Two qubits with ZZ coupling, and two modes with transverse and anisotropic coupling

With Pauli matrices X, Y, Z and untruncated oscillators a and b, in units of a's quantum,
H = 0.5Z₁ + Z₂ − 0.25Z₁Z₂ + a†a + 2b†b + 0.3(X₁ − X₂)(a + a†) + [(0.4(X₁ + X₂) − 0.2i(Y₁ + Y₂))b† + h.c.].
Bound the ground energy E from below, by sums of squares and by constraints on the ground state's moments.

Bounds are rounded outwards (lower ones down, upper ones up). Gaps and percentages come from the printed numbers, unless stated otherwise.

H is real and commutes with Z₁Z₂(−1)^(a†a + b†b). A Ritz state with up to 6 quanta gives E ≤ −1.83780920, which is S ≈ 0.0878 below the uncoupled level at −1.750. Dropping the squares A†A with A = 0.3(X₁ − X₂) + a and 2A†A with A = 0.2(X₁ + X₂) − 0.1i(Y₁ + Y₂) + b leaves −0.38 + 0.42Z₁ + 0.92Z₂ + 0.02X₁X₂ − 0.04Y₁Y₂ − 0.25Z₁Z₂, so E ≥ −1.9714, a gap of 1.5 S.

Any other squares A†A may be dropped too, if what remains acts on the qubits alone. Letting A combine a, a†, b, b† and qubit operators of the same symmetry gives −1.8391, closing 99% of that gap. Further terms in A, the best pair first, with the runners-up in brackets:
Z₁a and Z₁a†: −1.83824, 99.7% closed (in their place, the pair with Z₁Z₂a would reach about −1.83844 and that with Z₁b −1.83854).

Pruned and rounded, such a certificate is H = R + Σ Qᵢⱼvᵢ†vⱼ, with Q positive semidefinite and given by its lower triangle:
v = (X₁, iY₁, X₂, iY₂, iZ₁Y₂, a, a†, b, b†),
Q = [0.405; −0.347, 0.32; 0, −0.004, 0.657; −0.004, 0, −0.5, 0.387; −0.001, −0.002, 0.125, −0.097, 0.027; 0.218, −0.081, −0.195, 0.085, −0.021, 0.958; 0.082, −0.081, −0.105, 0.085, −0.021, 0, 0.042; 0.367, −0.234, 0.348, −0.24, 0.012, 0, 0.006, 1.99; 0.033, −0.034, 0.052, −0.04, 0.012, −0.006, 0, 0, 0.01].
Expanding reproduces H's terms with oscillators, for example:
X₁a: 0.218 + 0.082 = 0.3
X₂a: −0.195 − 0.105 = −0.3
X₁b: 0.367 + 0.033 = 0.4
iY₁b: 0.234 − 0.034 = 0.2
X₂b: 0.348 + 0.052 = 0.4
iY₂b: 0.24 − 0.04 = 0.2
a†a: 0.958 + 0.042 = 1
b†b: 1.99 + 0.01 = 2
iY₁a: 0.081 − 0.081 = 0
iY₂a: −0.085 + 0.085 = 0
What remains is R = −1.848 + 0.002Y₁Y₂, whose lowest eigenvalue gives E ≥ −1.85. This short version closes 91% of the first gap.

Allowing every A that is linear in the oscillators is the same as minimizing ⟨H⟩ over moments of degree 2 with all ⟨A†A⟩ ≥ 0, and gives −1.837843. An eigenstate also has ⟨[H, O]⟩ = 0, which that optimum violates. Of the most violated cases, these four gain most, with shares from unrounded bounds:
[H, X₂b] = −0.4 − 0.2Z₂ − 0.4X₁X₂ + 0.2iY₁X₂ − 2X₂b + 2iY₂b − 0.5iZ₁Y₂b + 0.4(Z₂b² − Z₂b†b) has the mean 3.4e-4. Imposed alone, it closes under 1% of what is left.
[H, iZ₁Y₂b] = −0.2Z₁ + 0.2iX₁Y₂ + 0.4(Y₁Y₂ − Z₁Z₂) − 0.5X₂b + 2Z₁X₂b − 2iZ₁Y₂b + 0.6(Y₁Y₂ab + Y₁Y₂a†b + Z₁Z₂ab + Z₁Z₂a†b) − 0.4i(X₁Y₂b² − X₁Y₂b†b) + 0.8(Y₁Y₂b² + Y₁Y₂b†b − Z₁Z₂b² − Z₁Z₂b†b) has the mean −3.4e-4. Imposed alone, it closes under 1% of what is left.
[H, X₁b] = −0.4 − 0.2Z₁ − 0.4X₁X₂ + 0.2iX₁Y₂ − 2X₁b + iY₁b − 0.5iY₁Z₂b + 0.4(Z₁b² − Z₁b†b) has the mean 2.3e-4. Imposed alone, it closes under 1% of what is left.
[H, iY₁Z₂b] = −0.2Z₂ + 0.2iY₁X₂ + 0.4(Y₁Y₂ − Z₁Z₂) − 0.5X₁b + X₁Z₂b − 2iY₁Z₂b − 0.6(Y₁Y₂ab + Y₁Y₂a†b + Z₁Z₂ab + Z₁Z₂a†b) − 0.4i(Y₁X₂b² − Y₁X₂b†b) + 0.8(Y₁Y₂b² + Y₁Y₂b†b − Z₁Z₂b² − Z₁Z₂b†b) has the mean −2.3e-4. Imposed alone, it closes under 1% of what is left.
A ground state has ⟨O†[H, O]⟩ ≥ 0 as well, since O cannot lower its energy. The cases that limit the fourth moments are
O = a²: ⟨0.6(X₁a†²a − X₂a†²a) + 2a†²a²⟩ ≤ 0.
O = ab: ⟨0.4(X₁a†b†a + X₂a†b†a) − 0.2i(Y₁a†b†a + Y₂a†b†a) + 0.3(X₁a†b†b − X₂a†b†b) + 3a†b†ab⟩ ≤ 0.
O = b²: ⟨0.8(X₁b†²b + X₂b†²b) − 0.4i(Y₁b†²b + Y₂b†²b) + 4b†²b²⟩ ≤ 0.

In the table O runs over the products whose commutator fits the degree, and ⟨Oᵢ†[H, Oⱼ]⟩ is a positive matrix.
constraints | moments | lower bound | gap/S | time
degree 2: squares | 65 | −1.837843 | 3.8e-4 | 20 ms
and [H, O] | 65 | −1.837834 | 2.8e-4 | 30 ms
and O†[H, O] | 65 | −1.837834 | 2.8e-4 | 50 ms
degree 4: squares alone | 291 | −1.837843 | 3.8e-4 | 0.2 s
and O†[H, O] for O = a², ab, b² | 291 | −1.83780930 | 1.1e-6 | 0.2 s
and [H, O] | 291 | −1.83780926 | 6.8e-7 | 0.3 s
and O†[H, O] | 291 | −1.83780921* | 1.1e-7 | 0.8 s
*Proved, but the solver was too inaccurate to tell whether these constraints give more.
Squares of degree 4 alone gain nothing, as their quartic terms cannot cancel. The solver's residuals are bounded with the ground state's ‖aᵏψ‖ ≤ 0.6ᵏ and ‖bᵏψ‖ ≤ 0.6ᵏ, which follow from taking those powers for O. Maximizing ⟨H⟩ under the last row's constraints gives E ≤ −1.8378091 with no trial state.

With ⟨H⟩ held below the Ritz bound, the sixth row encloses these moments of the equal mixture of ground states:
moment | first row's optimum (uncertified) | proved
⟨Z₁⟩ | −0.959 | [−0.9593, −0.9592]
⟨Z₂⟩ | −0.979 | [−0.9791, −0.9790]
⟨Z₁Z₂⟩ | 0.940 | [0.9398, 0.9399]
⟨X₁a⟩ | −0.138 | [−0.1376, −0.1375]
⟨X₂a⟩ | 0.097 | [0.0969, 0.0970]
⟨X₁b⟩ | −0.064 | [−0.0639, −0.0638]
⟨iY₁b⟩ | 0.058 | [0.0574, 0.0575]
⟨X₂b⟩ | −0.047 | [−0.0473, −0.0472]
⟨iY₂b⟩ | 0.046 | [0.0458, 0.0459]